Order of two Bloch levels at Γ in a base-centred monoclinic lattice with space group C2

A particle in the infinite continuum has H = −∇² + V, with

V = −0.2 C₁ − 0.3 C₂ + 0.2 C₃
C₁ = cos x cos y
C₂ = cos x sin y
C₃ = cos(x − z) sin y

The coordinates are the phases bᵢ·r of the conventional cell's reciprocal basis, so ∇² = ∂x² + 0.5∂x∂z + 1.25∂y² + 1.5∂z², with energies in units of ħ²b₁²/2m. Reciprocal vectors G = (h, j, l) have integer entries with h + j even, and |G|² = h² + 0.5hl + 1.25j² + 1.5l².

At Bloch vector k = (0, 0, 0), sector A is odd under (x, y, z) → (−x, y, −z). Sector B is even under (−x, y, −z). Bound their lowest levels, E_A and E_B, and Δ = E_B − E_A.

Bounds and percentage ranges are rounded outwards (lower limits down, upper ones up). Percentages, and bounds on Δ for this V, come from the printed numbers.

Term by term V ≥ −(0.2×1 + 0.3×1 + 0.2×1) = −0.7, and subdividing the cell proves V ≥ v = −0.539.

Sector A has symmetrized waves of kinetic energy 1.5, 2.25, 2.25, …, of which 13 are needed.

function | kinetic energy t | mean square
f₁ = sin z | 1.5 | 1/2
f₂ = sin x sin y | 2.25 | 1/4
f₃ = sin(x − z) sin y | 3.25 | 1/4
f₄ = sin(x − z) cos y | 3.25 | 1/4
f₅ = sin 2x | 4 | 1/2
f₆ = sin(x + z) sin y | 4.25 | 1/4
f₇ = sin(x + z) cos y | 4.25 | 1/4
f₈ = sin(2x − z) | 4.5 | 1/2
f₉ = cos 2y sin z | 6.5 | 1/4
f₁₀ = sin(x − 2z) sin y | 7.25 | 1/4
f₁₁ = sin 2x sin 2y | 9 | 1/4
f₁₂ = sin 2x cos 2y | 9 | 1/4
f₁₃ = sin(2x − z) cos 2y | 9.5 | 1/4

C₁f₁ = −(1/2) f₄ + (1/2) f₇
C₂f₁ = −(1/2) f₃ + (1/2) f₆
C₃f₁ = (1/2) f₂ − (1/2) f₁₀
Vf₁ = 0.1 f₂ + 0.15 f₃ + 0.1 f₄ − 0.15 f₆ − 0.1 f₇ − 0.1 f₁₀
C₁f₂ = (1/4) f₁₁
C₂f₂ = (1/4) f₅ − (1/4) f₁₂
C₃f₂ = (1/4) f₁ + (1/4) f₈ − (1/4) f₉ − (1/4) f₁₃
Vf₂ = 0.05 f₁ − 0.075 f₅ + 0.05 f₈ − 0.05 f₉ − 0.05 f₁₁ + 0.075 f₁₂ − 0.05 f₁₃

So f₁ has energy θ = 1.5, and squared couplings (after normalization) w₂ = 0.1²/2 = 0.005, w₃ = 0.15²/2 = 0.01125, w₄ = 0.1²/2 = 0.005, w₆ = 0.15²/2 = 0.01125, w₇ = 0.1²/2 = 0.005 and w₁₀ = 0.1²/2 = 0.005. Orthogonal to f₁ and f₂, H ≥ t + v ≥ 2.25 − 0.539 = 1.711. So E = 1.4721 is a lower bound if the Schur complement of H − E on f₁ and f₂ is nonnegative. Each other function lowers that by at most the product of its couplings over t + v − E, which leaves 1/2 × [[a, b], [b, c]], with
a = 0.0279 − 0.01625/1.2389 − 0.01625/2.2389 − 0.005/5.2389 ≥ 0.00657
c = 0.38895 − 0.005625/1.9889 − 0.0025/2.4889 − 0.00125/4.4889 − 0.0040625/6.9889 − 0.00125/7.4889 ≥ 0.38409
b = 0.05
As a > 0 and ac ≥ b², E_A ≥ 1.4721. From above, f₁ + u f₂ has energy (1.5 + 0.1 u + 1.125 u²)/(1 + 0.5 u²), and u = −0.13 gives E_A ≤ 1.4934.

Sector B starts at t = 0, 1.5, 2.25, …, of which 13 are needed.

function | t | mean square
g₁ = 1 | 0 | 1
g₂ = cos z | 1.5 | 1/2
g₃ = cos x cos y | 2.25 | 1/4
g₄ = cos x sin y | 2.25 | 1/4
g₅ = cos(x − z) sin y | 3.25 | 1/4
g₆ = cos 2x | 4 | 1/2
g₇ = cos(2x − z) | 4.5 | 1/2
g₈ = cos 2y | 5 | 1/2
g₉ = sin 2y | 5 | 1/2
g₁₀ = cos 2y cos z | 6.5 | 1/4
g₁₁ = cos 2x cos 2y | 9 | 1/4
g₁₂ = cos 2x sin 2y | 9 | 1/4
g₁₃ = cos(2x − z) cos 2y | 9.5 | 1/4

C₁g₁ = g₃
C₂g₁ = g₄
C₃g₁ = g₅
Vg₁ = −0.2 g₃ − 0.3 g₄ + 0.2 g₅
C₁g₄ = (1/4) g₉ + (1/4) g₁₂
C₂g₄ = (1/4) g₁ + (1/4) g₆ − (1/4) g₈ − (1/4) g₁₁
C₃g₄ = (1/4) g₂ + (1/4) g₇ − (1/4) g₁₀ − (1/4) g₁₃
Vg₄ = −0.075 g₁ + 0.05 g₂ − 0.075 g₆ + 0.05 g₇ + 0.075 g₈ − 0.05 g₉ − 0.05 g₁₀ + 0.075 g₁₁ − 0.05 g₁₂ − 0.05 g₁₃

Here θ = 0, and w₃ = 0.2²/4 = 0.01, w₄ = 0.3²/4 = 0.0225 and w₅ = 0.2²/4 = 0.01. Keeping g₁ and g₄, with E = −0.0195 below 1.5 − 0.539:
a = 0.0195 − 0.01/1.7305 − 0.01/2.7305 ≥ 0.01005
c = 0.567375 − 0.00125/0.9805 − 0.0028125/3.4805 − 0.00125/3.9805 − 0.0040625/4.4805 − 0.000625/5.9805 − (13/6400)/8.4805 − 0.000625/8.9805 ≥ 0.56365
b = −0.075
As a > 0 and ac ≥ b², E_B ≥ −0.0195. From above, g₁ + u g₄ has energy (−0.15 u + 0.5625 u²)/(1 + 0.25 u²), and u = 0.13 gives E_B ≤ −0.0099.

So far −1.5129 ≤ Δ ≤ −1.482, which already puts B lower. Now let P project on a sector's n functions of least kinetic energy, listed above or not. Ritz's upper bound ignores the rest. Schur's lower bound keeps the couplings to them, but lowers V to −0.539 among them. Aronszajn's lowers W = V + 0.539 ≥ 0 to WP(PWP)⁻¹PW, and also bounds the second level, which Temple's inequality needs.

sector | n | Ritz (upper) | Schur | Aronszajn | Temple | (upper − best lower)/splitting | time
A | 1 | 1.500 | 1.459 | 1.461 | 1.298 | 2.6% | 6 ms
A | 3 | 1.494 | 1.472 | 1.472 | 1.443 | 1.5% | 5 ms
A | 8 | 1.4785 | 1.4774 | 1.4774 | 1.4714 | 0.074% | 5 ms
A | 18 | 1.477502 | 1.477490 | 1.477490 | 1.477380 | 0.00080% | 8 ms
B | 1 | 0.000 | −0.023 | −0.022 | −0.045 | 1.5% | 5 ms
B | 4 | −0.0143 | −0.0182 | −0.0181 | −0.0213 | 0.25% | 5 ms
B | 9 | −0.017461 | −0.017525 | −0.017523 | −0.017687 | 0.0041% | 5 ms
B | 21 | −0.0175134 | −0.0175188 | −0.0175188 | −0.0175460 | 0.00036% | 5 ms

Hence −1.4950208 ≤ Δ ≤ −1.4950034, and B is lower. Among all the levels at this k (uncertified), E_B is band 1.

First-order perturbation theory gives Δ = −1.5. Second order gives 1.5 − 0.005/0.75 − 0.01625/1.75 − 0.01625/2.75 − 0.005/5.75 ≈ 1.4772690 for A, which is provably too low, by 0.014% to 0.016% of |Δ|. For B it gives 0 − 0.0325/2.25 − 0.01/3.25 ≈ −0.0175214, which is provably too low, by 0.00017% to 0.00054% of |Δ|.

With λV in place of V, the two unrounded second-order sums predict Δ ≈ −1.5 + 0.00521 λ².

λ | predicted | certified Δ
−1 | −1.49 | [−1.50, −1.49]
0.25 | −1.50 | [−1.50, −1.49]
0.5 | −1.50 | [−1.50, −1.49]
1 | −1.49 | [−1.50, −1.49]
2 | −1.48 | [−1.49, −1.48]
4 | −1.42 | [−1.46, −1.45]